Anisotropic two-photon Rabi model: lowest level of a sector

A doublet (σz = ±1, σ₊ = σ₋† = |↑⟩⟨↓|) couples to an untruncated oscillator a. In units of a's quantum,
H = a†a + 2.5σz + 0.25(a²σ₊ + a†²σ₋) + 0.1(a†²σ₊ + a²σ₋).
Enclose the lowest energy E among the states that H connects to |0,↑⟩ (no quanta).

Bounds are rounded outwards (lower ones down, upper ones up). Gaps, misses and percentage errors come from the printed numbers.

a²σ₋ annihilates |0,↑⟩, and a†²σ₋ and a†²σ₊ alternately generate |0,↑⟩, |2,↓⟩, |4,↑⟩, |6,↓⟩, |8,↑⟩, …. In this chain d(n) = ⟨n|H|n⟩ and β(n) = ⟨n−1|H|n⟩², counting sites from 0.
|4j,↑⟩: d(2j) = 4j + 2.5, β(2j) = 0.01(4j)(4j−1).
|4j+2,↓⟩: d(2j+1) = (4j+2) − 2.5 = 4j − 0.5, β(2j+1) = 0.0625(4j+2)(4j+1).
Thus d = 2.5, −0.5, 6.5, 3.5, 10.5, 7.5, 14.5, 11.5, … and β = 0, 0.125, 0.12, 1.875, 0.56, 5.625, 1.32, 11.375, ….

For any weight q > 0, a link can lower the energy by at most qψ(n)² + (β/q)ψ(n−1)², by a completed square. So H ≥ diag R, with R(n) = d(n) − q(n) − β(n+1)/q(n+1) and q(0) = 0. The weights q(2j) = 0.32(4j) and q(2j+1) = 0.1(4j+2) give
R(2j) = 4j + 2.5 − 0.32(4j) − 0.625(4j+1) = 0.22j + 1.875,
R(2j+1) = 4j − 0.5 − 0.1(4j+2) − 0.03125(4j+3) = 3.475j − 0.79375.
So R = 1.875, −0.79375, 2.095, 2.68125, 2.315, … and E ≥ R(1) = −0.79375.

Now keep sites 0 to 3 exact. For the tail, q(2j) = 0.625(4j) and q(2j+1) = 0.625(4j+2) give
R(2j) = 4j + 2.5 − 0.625(4j) − 0.1(4j+1) = 1.1j + 2.4,
R(2j+1) = 4j − 0.5 − 0.625(4j+2) − 0.016(4j+3) = 1.436j − 1.798.
Beyond site 3, R(n) ≥ R(5) = 1.074 ≥ x = −0.5592, so there the pivots of H − x, eliminated inwards by p(n) = d(n) − x − β(n+1)/p(n+1), are at least q(n). From q(4) = 5, rounding down:
p(3): 4.0592 − 0.56/5 → 3.9472
p(2): 7.0592 − 1.875/3.9472 → 6.5841
p(1): 0.0592 − 0.12/6.5841 → 0.0409
p(0): 3.0592 − 0.125/0.0409 → 0.0029
All are positive, so E ≥ −0.5592. The state ψ = (12, −100, 5, −2) has Σψ² = 10173 and Σdψ² = 360 − 5000 + 162.5 + 14 = −4463.5, and the links subtract 2(1200√0.125 + 500√0.12 + 10√1.875) ≥ 1222.3, so ⟨H⟩ ≤ (−4463.5 − 1222.3)/10173 ≤ −0.5589.

The coupling lowers the level by S = d(1) − E ≈ 0.0591. Each row is a separate certificate, whose pivots keep more digits than the worked ones.
last site kept | lower (pivots) | upper (chain cut there) | gap/S | time
1 | −0.589 | −0.541 | 0.81 | 5 ms
2 | −0.5592 | −0.5578 | 0.024 | 4 ms
3 | −0.559088 | −0.559052 | 6.1e-4 | 4 ms
4 | −0.5590694 | −0.5590679 | 2.5e-5 | 8 ms
5 | −0.559069035 | −0.559069008 | 4.6e-7 | 6 ms

The bound −0.79375 misses by 397% of S, of which 19% is ⟨R⟩ − R(1) and 81% the dropped squares. Uncertified, ⟨a†a⟩ ≈ 1.98 and ⟨σz⟩ ≈ −0.968.

Second-order perturbation theory about site 1 gives −0.5 − 0.125/3 − 0.12/7 ≈ −0.55881, which is too high by 0.44% of S. Without the even links (rotating-wave approximation) the lowest level is in the pair |0,↑⟩, |2,↓⟩, at 1 − √(1.5² + 0.125) ≈ −0.5411, which is too high by 30% of S.

With the couplings scaled by λ, new round weights, and the miss and S taken from each row's upper bound:
λ | bound from the least R | E | its miss/S
0.25 | −0.52000 | [−0.50368, −0.50367] | 445%
0.5 | −0.5800 | [−0.5148, −0.5147] | 444%
1.5 | −1.145 | [−0.635, −0.634] | 381%
2 | −1.675 | [−0.744, −0.743] | 384%